Ground state of a quantum graph with one independent loop and seven Dirichlet ends

The wires are AB, AC, BE, CD, CG, DF, DG, EH, FI, HK, IJ, JL, JM, AO, BO, EO, FO, GO, HO, IO of length 1. On each, the Hamiltonian is −d²/dx². At an end marked O, ψ = 0. At the vertices A to M, ψ is continuous and its outgoing slopes add up to zero. Bound the lowest level λ₁.

Bounds are rounded outwards (lower ones down, upper ones up), and the tabulated energies are rounded up. Gaps come from the printed bounds.

The total length is 20, and cutting HK, IJ, JL or JM would isolate a part from O, so rearrangement onto an interval with one free end gives λ₁ ≥ π²/1600 ≥ 0.00616.

The torsion function w solves −w″ = 1. Its vertex values, named after the vertices, obey Σ(own − neighbour's)/ℓ = Σℓ/2, summed over a vertex's wires, of lengths ℓ:

6A − 2B − 2C = 3
−2A + 6B − 2E = 3
−2A + 6C − 2D − 2G = 3
−2C + 6D − 2F − 2G = 3
−2B + 6E − 2H = 3
−2D + 6F − 2I = 3
−2C − 2D + 6G = 3
−2E + 6H − 2K = 3
−2F + 6I − 2J = 3
−2I + 6J − 2L − 2M = 3
−2H + 2K = 1
−2J + 2L = 1
−2J + 2M = 1

So (A, B, C, D, E, F, G, H, I, J, K, L, M) = (1272, 1045, 1904, 1987, 996, 1604, 1586, 1076, 1958, 3403, 1365, 3692, 3692)/578.

wire | ℓ | w, with x from the first end | maximum | ∫w | ∫w²
AB | 1 | 636/289 + 31x/289 − x²/2 | 2.206 at x = 31/289 | 2.0877 | 4.37
AC | 1 | 636/289 + 921x/578 − x²/2 | 56/17 at C | 2.8307 | 8.11
BE | 1 | 1045/578 + 120x/289 − x²/2 | 1.894 at x = 120/289 | 1.8489 | 3.42
CD | 1 | 56/17 + 186x/289 − x²/2 | 3.501 at x = 186/289 | 3.4493 | 11.90
CG | 1 | 56/17 − 29x/578 − x²/2 | 56/17 at C | 3.1024 | 9.65
DF | 1 | 1987/578 − 47x/289 − x²/2 | 3.438 at D | 3.1897 | 10.21
DG | 1 | 1987/578 − 56x/289 − x²/2 | 3.438 at D | 3.1742 | 10.12
EH | 1 | 498/289 + 369x/578 − x²/2 | 1.927 at x = 369/578 | 1.8757 | 3.52
FI | 1 | 802/289 + 643x/578 − x²/2 | 3.388 at I | 3.1646 | 10.05
HK | 1 | 538/289 + x − x²/2 | 2.362 at K | 2.1949 | 4.84
IJ | 1 | 979/289 + 3x − x²/2 | 5.888 at J | 4.7209 | 22.81
JL | 1 | 3403/578 + x − x²/2 | 6.388 at L | 6.2209 | 38.72
JM | 1 | 3403/578 + x − x²/2 | 6.388 at M | 6.2209 | 38.72
AO | 1 | 636/289 − 983x/578 − x²/2 | 2.201 at A | 1.1837 | 1.81
BO | 1 | 1045/578 − 378x/289 − x²/2 | 1.808 at B | 0.9873 | 1.25
EO | 1 | 498/289 − 707x/578 − x²/2 | 1.723 at E | 0.9449 | 1.14
FO | 1 | 802/289 − 1315x/578 − x²/2 | 2.775 at F | 1.4709 | 2.81
GO | 1 | 793/289 − 1297x/578 − x²/2 | 2.744 at G | 1.4553 | 2.75
HO | 1 | 538/289 − 787x/578 − x²/2 | 1.862 at H | 1.0141 | 1.32
IO | 1 | 979/289 − 1669x/578 − x²/2 | 3.388 at I | 1.7771 | 4.12

For a positive function, the least value of −w″/w is a lower bound (Barta), so λ₁ ≥ 1/max w ≥ 0.1565. As a trial state, w gives λ₁ ≤ ∫w/∫w² ≈ 52.91/191.6, at most 0.2762.

Grounding one more vertex (ψ = 0 there) gives a lowest level of at most λ₂. The new torsion function peaks at 25/4 for A, 6.342 for B, 6 for C, 57/10 for D, 6.371 for E, 5 for F, 6.046 for G, 6.381 for H, 3 for I, 3.108 for J, 6.384 for K, 3.232 for L and 3.232 for M. With I grounded it has A = 2216/1087, B = 3795/2174, C = 3120/1087, D = 5895/2174, E = 1846/1087, F = 1526/1087, G = 2566/1087, H = 2010/1087, J = 5/2, K = 5107/2174, L = 3, M = 3 and peaks at L and at M, so Barta gives λ₂ ≥ 0.333.

With more digits, the energy of w is 52.9141/191.633 ≈ 0.276122, and its variance is 20/191.633 − 0.276122² ≈ 0.028123. Temple's bound is 0.276122 − 0.028123/(0.333 − 0.276122), which leaves nothing. Each further step solves −v″ = w and replaces w by v. The table gives its energy and variance, and Temple's bound both with λ₂ ≥ 0.333 and with λ₂ ≥ 0.443, which an exact count of levels proves.

step | upper | variance | lower, with 0.333 | with 0.443 | smaller gap/upper | time so far
1 | 0.2762 | 0.028123 | no bound | 0.1075 | 61% | <1 ms
2 | 0.225501 | 0.003806 | 0.1900 | 0.2080 | 7.8% | 3 ms
3 | 0.21342 | 0.000828 | 0.2064 | 0.2098 | 1.7% | 6 ms
4 | 0.210751 | 0.0001791 | 0.20928 | 0.20997 | 0.37% | 9 ms

With the bound on λ₂ at 2.10 times the last energy, this converges slowly. On a wire of length ℓ, a solution of energy k² is fixed by its end values, which allows an exact count. The number of levels below k² is Σ⌊kℓ/π⌋ plus the number of negative Gaussian pivots of the vertex matrix with diagonal Σ cot kℓ and off-diagonals −1/sin kℓ.

Here every kℓ is below π, so only the pivots count.

k | pivots, A to M | count
0.4582 | 6.08, 5.24, 5.11, 5.08, 5.08, 5.08, 2.56, 5.07, 4.91, 5.04, 1.02, 1.01, 0.00031 | 0
0.4583 | 6.08, 5.24, 5.11, 5.08, 5.08, 5.07, 2.56, 5.07, 4.91, 5.04, 1.02, 1.01, −0.00021 | 1

The count alone gives 0.209947 ≤ λ₁ ≤ 0.210039. The iteration's best lower bound is sharper, so in all 0.20997 ≤ λ₁ ≤ 0.210039.